The best order of 5 unequal inverse-square repellers on a ring

5 classical particles move on a circle of radius 1: 2 of kind A (charge q = 2), 2 of kind B (charge q = 4) and 1 of kind C (charge q = 9). A pair at chord distance r adds qq′/r². Find the order in the ground state, and enclose its energy E₀.

Bounds, including the cost of other orders, are rounded outwards (lower ones down, upper ones up), and the closest rival's energy down and its slack up. Percentages come from the printed bounds.

Clusters first. Each pair is best off diametrically opposite, which gives AA 1 × 1, AB 4 × 2, AC 2 × 4.5, BB 1 × 4, BC 2 × 9. So E₀ ≥ 40. The sum of a triple's three such pair energies has the minimum (certified as below) AAB 6.562 (×2), AAC 12.541 (×1), ABB 10.472 (×2), ABC 19.569 (×4), BBC 28.718 (×1). Each pair lies in 3 triples, and dividing the total by 3 gives E₀ ≥ 51.20. The 5 clusters of 4, divided by 3, give 62.19.

In a fixed cyclic order a pair's angle θ stays between 0 and 2π, and with r = 2 sin(θ/2) its energy has a second derivative of at least (1/8)qq′. Under shifts δ with Σqδ = 0, the pairs' Taylor terms ½ × (1/8)qq′(δ − δ′)² add up to (21/16)Σqδ², as Σq = 21. So trial angles with net torques G (per radian) bound their whole order by E ≥ E_trial − Σ (4/21)G²/q. Take ABBAC at 0, 63, 137, 200, 280 degrees. For each later particle, a row gives the distance, the pair energy and the torque on that particle, each calculated from the angles.
A₁ | 1.045, 7.32588, 11.9547 | 1.861, 2.31033, 0.9101 | 1.97, 1.03109, −0.1818 | 1.286, 10.89124, −12.9797
B₂ | 1.204, 11.04419, 14.6561 | 1.861, 2.31033, 0.9101 | 1.897, 10.00759, −3.3485
B₃ | 1.045, 7.32588, 11.9547 | 1.897, 10.00759, 3.3485
A₄ | 1.286, 10.89124, 12.9797
particle | G | slack
A₁ | 0.2967 | 0.00838
B₂ | −0.263 | 0.00329
B₃ | 0.263 | 0.00329
A₄ | −0.2967 | 0.00838
C₅ | 0 | 0
The rows' pair energies sum to 21.55854 + 23.36211 + 17.33347 + 10.89124. The minimum for ABBAC is therefore in [73.122, 73.146].

trial for ABBAC | lower | upper | gap/E₀
equal spacing | 54 | 75 | 29%
equilibrium rounded to 5° | 71.1 | 73.4 | 3.1%
equilibrium rounded to 1° | 73.122 | 73.146 | 0.033%
equilibrium rounded to 0.1° | 73.14359 | 73.14390 | 0.00042%
Measured from the final upper bound, the cluster bounds leave 45%, 30% and 15%.

The closest rival, ABABC, taken at 0, 62.3, 123.6, 185.4, 280, has the torques 0.018, 0.007, 0.025, 0.004, −0.053, so it can't go below its energy less its slack, 73.520 − 0.001 = 73.519. Certifying all 4 orders (up to rotation and reflection) at their equilibria, in interval arithmetic, took under 0.01 s.
rank | order | spacings, each to the nearest degree | E, at least
1 | ABBAC | 63, 74, 63, 80, 80 | 73.14385
2 | ABABC | 62, 61, 62, 95, 80 | 73.520
3 | AABBC | 51, 61, 74, 95, 79 | 73.700
4 | AABCB | 50, 61, 94, 94, 61 | 74.129
The first equilibrium's energy is at most 73.14386. So 73.14385 ≤ E₀ ≤ 73.14386, and the ground state is ABBAC. Any inequivalent order costs at least 0.37 more, about 0.51% of E₀.